Sums of squares for the XZ chain in a field

Each site n ∈ ℤ has a spin ½, with Pauli matrices Xₙ, Yₙ, Zₙ, and

H = Σₙ [−XₙXₙ₊₁ − 0.5 ZₙZₙ₊₁ − 0.25 Zₙ].

Bound the ground-state energy per site, e, by writing H as a constant plus squares.

Bounds are rounded outwards (lower ones down, upper ones up), but values after ≈ are rounded to the nearest. Gaps come from the printed numbers, unless stated otherwise.

Term by term, e ≥ −1.75. Anticommuting terms do better: (−X₁X₂ − 0.5Z₂Z₃)² = 1.25, which leaves −0.25Z₁, so e ≥ −0.25 − √1.25 ≥ −1.369.

A square A†A has a nonnegative mean, and a Pauli string's lies in [−1, 1]. Write ≃ for equality once summed over translates.
A = 11 − 3Z₂ − 8X₁X₂ − 4Z₂Z₃ has A†A = 210 − 66Z₂ + 24Z₃ − 176X₁X₂ − 88Z₂Z₃ ≃ 210 − 42Z₁ − 176X₁X₂ − 88Z₁Z₂.
The summand of H is then ≃ (1/176) A†A − 105/88 − (1/88) Z₁, so e ≥ −105/88 − 1/88 = −53/44 ≈ −1.2045.

A better choice:
B = 5 − Z₃ − 2X₁X₂ − X₂X₃ − 2Z₂Z₃ − 2X₃X₄ has B†B = 39 + 4Z₂ − 10Z₃ − 20X₁X₂ − 10X₂X₃ − 4Y₂Y₃ − 20Z₂Z₃ − 20X₃X₄ + 4X₁X₃ + 4X₂X₄ + 4X₁X₂Z₃ + 8X₁X₂X₃X₄ ≃ 39 − 6Z₁ − 50X₁X₂ − 4Y₁Y₂ − 20Z₁Z₂ + 8X₁X₃ + 4X₁X₂Z₃ + 8X₁X₂X₃X₄.
C = Z₄ + 2iX₁Y₂ − 3X₂X₃ − 3iY₂X₃ + X₃X₄ + 2X₄X₅ − iY₁X₃ has C†C = 29 − 18Z₂ + 6Y₁Y₂ − 12X₁X₃ − 6X₂X₄ + 4X₃X₅ + 12X₁Z₂X₃ − 6X₂X₃Z₄ − 12X₂X₃X₄X₅ ≃ 29 − 18Z₁ + 6Y₁Y₂ − 14X₁X₃ − 6X₁X₂Z₃ + 12X₁Z₂X₃ − 12X₁X₂X₃X₄.
D = 5 − Z₄ − iX₁Y₂ − iX₂Y₃ + 2iY₂X₃ − 3X₃X₄ − X₄X₅ − 2Z₄Z₅ + iY₁X₃ has D†D = 47 − 10Z₄ + 4Z₅ + 4Y₁Y₂ − 4Z₂Z₃ − 30X₃X₄ − 10X₄X₅ − 4Y₄Y₅ − 20Z₄Z₅ − 4X₁X₃ + 6X₃X₅ − 6X₂Z₃X₄ ≃ 47 − 6Z₁ − 40X₁X₂ − 24Z₁Z₂ + 2X₁X₃ − 6X₁Z₂X₃.
The summand of H is then ≃ (1/104) B†B + (1/156) C†C + (1/78) D†D − 121/104 − (1/156) X₁X₂ − (1/78) X₁X₃, so e ≥ −121/104 − 1/156 − 1/78 = −123/104 ≈ −1.1827.

Matrix-product states of bond dimension χ give e ≤ −1.105 (χ = 2) and −1.108 (χ = 4 to 32). From its unrounded means, the best has ⟨B†B⟩ = 1.7, ⟨C†C⟩ = 1.7 and ⟨D†D⟩ = 3.33. With their weights these contribute 0.016 + 0.011 + 0.043 = 0.070 to its excess of about 0.075 over −123/104, and the leftover strings the rest. The best product state found has −1.0313, which puts the correlation energy at about 0.0767. Gaps to −1.108 below are fractions of that.

A semidefinite program finds the best squares built from all strings, of limited length, in a window of sites, with leftover terms of H bounded by their size:

most factors | most sites spanned | window | strings | e ≥ | gap | time
1 | 1 | 4 | 13 | −1.522 | 540% | 0.02 s
1 | 1 | 12 | 37 | −1.520 | 537% | 0.03 s
2 | 2 | 4 | 40 | −1.169 | 80% | 0.02 s
2 | 2 | 10 | 112 | −1.132 | 31% | 0.1 s
2 | 3 | 6 | 100 | −1.133 | 33% | 0.1 s
3 | 3 | 4 | 112 | −1.169 | 80% | 0.08 s
3 | 3 | 6 | 208 | −1.131 | 30% | 0.6 s
2 | 3 | 10 | 184 | −1.124 | 21% | 0.6 s
3 | 3 | 8 | 304 | −1.120 | 16% | 4 s
3 | 4 | 6 | 397 | −1.131 | 30% | 3 s

So −1.120 ≤ e ≤ −1.108. The lower bound comes from the row (3, 3, 8), by a separate certificate that is not printed. The row (2, 3, 10) falls from −1.124 to −1.129 when the squares may not use Xₙ anywhere, −1.128 without Yₙ, −1.125 without ZₙXₙ₊₁, −1.125 without XₙZₙ₊₁, −1.125 without XₙXₙ₊₂ and −1.125 without XₙXₙ₊₁. Dropping the identity or YₙYₙ₊₁ alone widens its unrounded gap by under 2%. Other strings, which it uses no more than these, were not tested.

uncertified mean | best row's optimum | trial state
XₙXₙ₊₁ | 0.791 | 0.813
ZₙZₙ₊₁ | 0.452 | 0.403
Zₙ | 0.412 | 0.375
YₙYₙ₊₁ | −0.313 | −0.281
XₙXₙ₊₂ | 0.673 | 0.706
XₙXₙ₊₁Zₙ₊₂ | 0.263 | 0.247
XₙZₙ₊₁Xₙ₊₂ | 0.105 | 0.106
XₙXₙ₊₁Xₙ₊₂Xₙ₊₃ | 0.706 | 0.733